Ising network of five spins with a mode that stretches one bond and shortens another

With Pauli matrices X, Y, Z, and no cut-off on the quanta, whose energy is the unit,
H = h + a†a + gV(a + a†), g = 0.5,
h = 0.25(X₁ + X₂ + X₃ + X₄ + X₅) − 0.25(Z₁Z₂ + Z₁Z₅ + Z₂Z₃ + Z₂Z₄ + Z₂Z₅ + Z₃Z₄ + Z₃Z₅ + Z₄Z₅),
V = Z₂Z₃ − Z₂Z₄.
Enclose the lowest energy E.

Bounds are rounded outwards (lower ones down, upper ones up). Gaps come from the printed numbers.

h has the lowest level −2.21565. With |A|² = A†A, dropping |a + gV|² leaves h − 0.25V² ≥ −2.358, where
V² = 2 − 2Z₃Z₄.
The bound ignores the commutators
C = [h, V] = −0.5i(Y₂Z₃ + Z₂Y₃ − Y₂Z₄ − Z₂Y₄),
D = [V, C] = −2X₂ − X₃ − X₄ + 2X₂Z₃Z₄,
C†C = 1 + 0.5(X₂X₃ + X₂X₄ − Y₃Y₄ − Z₃Z₄).

Eigenstates have ⟨[H, Va]⟩ = ⟨(C − V)a − gV²⟩ = 0. Adding cg times this and its adjoint turns the square into |a + g(1 − c)V − gcC|², and leaves h − g²[(1 + c²)V² − c(1 − c)D + c²C†C]. Its lowest level, a lower bound on E for any c, is at least −2.307 at c = 0.15, −2.301 at 0.2, −2.300 at 0.25, −2.304 at 0.3 and −2.326 at 0.4 (near the best of eleven values tried, 9 ms in all). For c = 0.25 the operator is
h − 0.265625V² + 0.046875D − 0.015625C†C = −0.546875 + 0.25(X₁ + X₅) + 0.15625X₂ + 0.203125(X₃ + X₄) − 0.25(Z₁Z₂ + Z₁Z₅ + Z₂Z₃ + Z₂Z₄ + Z₂Z₅ + Z₃Z₅ + Z₄Z₅) − 0.0078125(X₂X₃ + X₂X₄ − Y₃Y₄) + 0.2890625Z₃Z₄ + 0.09375X₂Z₃Z₄.

The adiabatic bound works with the coordinate q = (a + a†)/2 instead. The zero-point energy of an oscillator of frequency κ gives a†a ≥ (1 − κ²)q² − (1 − κ)/2, and what is left can be minimized at each q. The lowest level of h + qV is concave in q, so it lies above its chords, and its slope is at most 2 in size. At q = 0, ±0.2, …, ±1.2 it is at least −2.216, −2.222, −2.246, −2.309, −2.477, −2.771, −3.126. With κ = 0.55 the worst piece is −2.216 − 0.03q + 0.6975q² − 0.225, at q ≈ 0.022, so E ≥ −2.442. A finer and wider grid gives −2.441 at κ = 0.55, and a coherent state at q = 0 gives E ≤ −2.215.

Ritz gives −2.244 with 1 quantum, −2.2549 with 2 and −2.25939 with 4. From below, E ≥ x if every 32×32 pivot Fₙ = h + n − x − (n + 1)g²VFₙ₊₁⁻¹V is positive, where a completed square shows Fₙ ≥ n/2 for large n. With that and Ritz at 16 quanta, E is in [−2.2596185, −2.2596184] (40 ms). Relative to the shift from h's level (≈ 0.0440) the gaps are 224% (square), 92% (commutator) and 412% (adiabatic).

uncertified means | h | V² | D | C†C
lowest level at c = 0 | −2.06 | 1.18 | 2.15 | 1.12
at c = 0.25 | −2.11 | 0.95 | 1.74 | 0.99
Ritz state, with ⟨a†a⟩ ≈ 0.055 | −2.13 | 0.64 | 1.19 | 0.92

As g varies, with the lower bounds on the left:
g | square | commutator (c) | adiabatic (κ) | E | coherent state
0.125 | −2.220 | −2.219 (0.25) | −2.231 (0.97) | [−2.218, −2.217] | −2.215
0.25 | −2.234 | −2.227 (0.25) | −2.266 (0.9) | [−2.223, −2.222] | −2.215
0.375 | −2.268 | −2.247 (0.25) | −2.341 (0.75) | [−2.233, −2.232] | −2.215
0.5 | −2.358 | −2.300 (0.25) | −2.441 (0.55) | [−2.260, −2.259] | −2.215
0.75 | −3.166 | −3.036 (0.15) | −3.387 (0.1) | [−2.932, −2.931] | −2.914
1 | −4.825 | −4.709 (0.05) | −5.130 (0.05) | [−4.647, −4.646] | −4.644